Jaynes–Cummings–Hubbard model on the plaquette square lattice at filling 2

Each site of the infinite plaquette square lattice (disjoint 2×2 plaquettes, joined by link bonds) holds any number of photons a, and one two-level atom with lowering operator σ, so that n = a†a + σ†σ counts excitations. A site has 2 plaquette bonds and 2 link bonds.
H = −Σ_plaquette K_ij − ½ Σ_link K_ij + Σ u_i, with K_ij = a_i†a_j + h.c. and u = −60(a†σ + σ†a).
Bound e, the lowest energy per site at mean density ⟨n⟩ = 2.

Bounds and percentage ranges are rounded outwards (lower ends down, upper ends up). Gaps and other percentages come from the printed numbers.

Anderson's bound writes H as a sum of overlapping cluster Hamiltonians h, each at least its lowest level. A chemical potential handles the density: replacing u by v = u + 24n shifts e by 48. Each h conserves N = Σ n, so small N can be diagonalized (levels at or near the minimum are rounded down, to certified floors). For the tail of large N, h is bounded by a sum of one-site floors, since ±K_ij ≤ n_i + n_j, and a tangent to the lower polariton, −60√n, gives u ≥ −247/4 − (3600/247)n.
A plaquette bond has h = −K₁₂ + (1/3)(v₁ + v₂). For N = 0…6 the lowest levels are 0, −12.506, −24.124, −25.827, −26.4963, −26.236, −25.329. For whole n the floor is (529/247)n − 247/12 ≥ 2.1n − 247/12 on each end, so h ≥ 2.1N − 247/6, which is at least −26.4667 from N = 7 on.
A link bond has 1/2 times the h of a plaquette bond.
So e ≥ −48 − 26.4963 − 13.2482 ≥ −87.745.

Trial states bound e from above. The best Gutzwiller product of one-site states that was found has probabilities P(0), P(1), … ≈ 0.001, 0.238, 0.548, 0.189, 0.023, 0.001, <0.001, … with |⟨a⟩| = 1.09 and |⟨σ⟩| = 0.39. From its unrounded amplitudes, on-site energy −83.3568 and hopping −3.556 give e ≤ −86.912. Products of clusters of 2 sites, holding 1/2 of the plaquette bonds, give −86.948. Those of 3 sites, holding 1/2 of the plaquette bonds and 1/6 of the link bonds, give −86.952.

In the table, a cluster's bonds first have equal weights within a class, each with its share of its ends. Then each u, n and bond gets its own weight. The chemical potential is optimized for every entry. Sectors up to the listed N are certified one by one, on symmetric states, which hold the lowest level by Perron–Frobenius. A star is all the bonds at one site. An asterisk means that the tail's floor is reached, so a higher N could do better. Gaps from the reweighted bounds to −86.952 are relative to T = 3.57, the size of the hopping energy in the cluster product.
clusters | sites | N ≤ | states in the largest sector | e ≥ (equal) | e ≥ (reweighted) | gap | seconds
bonds | 2, 2 | 18 | 37 | −87.745 | −87.745 | 22% | 0.1
pairs of adjacent bonds of one class | 3, 3 | 19 | 742 | −87.450 | −87.433 | 13% | 3
4-rings | 4, 4, 4 | 16 | 2776 | −87.323 | −87.316 | 10% | 3
stars | 5 | 25 | 141882 | −94.159* | −87.245* | 8.2% | 180

For the stars, leaving the weights of n or of u unoptimized gives −87.718 or −87.448. With all weights free, also making equivalent sites agree on every P(n) up to n = 5 gives −87.217. Thus −87.217 ≤ e ≤ −86.952, and the Gutzwiller bound is too high by 1.1% to 8.6% of T.

With the hopping scaled by s, using reweighted 4-rings:
s | e ≥ | Gutzwiller e ≤
1/4 | −85.039 | −84.852
1/2 | −85.608 | −85.293
3/4 | −86.413 | −86.053
5/4 | −88.267 | −87.822
3/2 | −89.245 | −88.762
2 | −91.258 | −90.702
As e is concave in s, the true hopping energy at s = 1 is at least (−91.258 + 86.952)/1 = −4.306 and at most (−86.952 + 85.608)/0.5 = −2.688.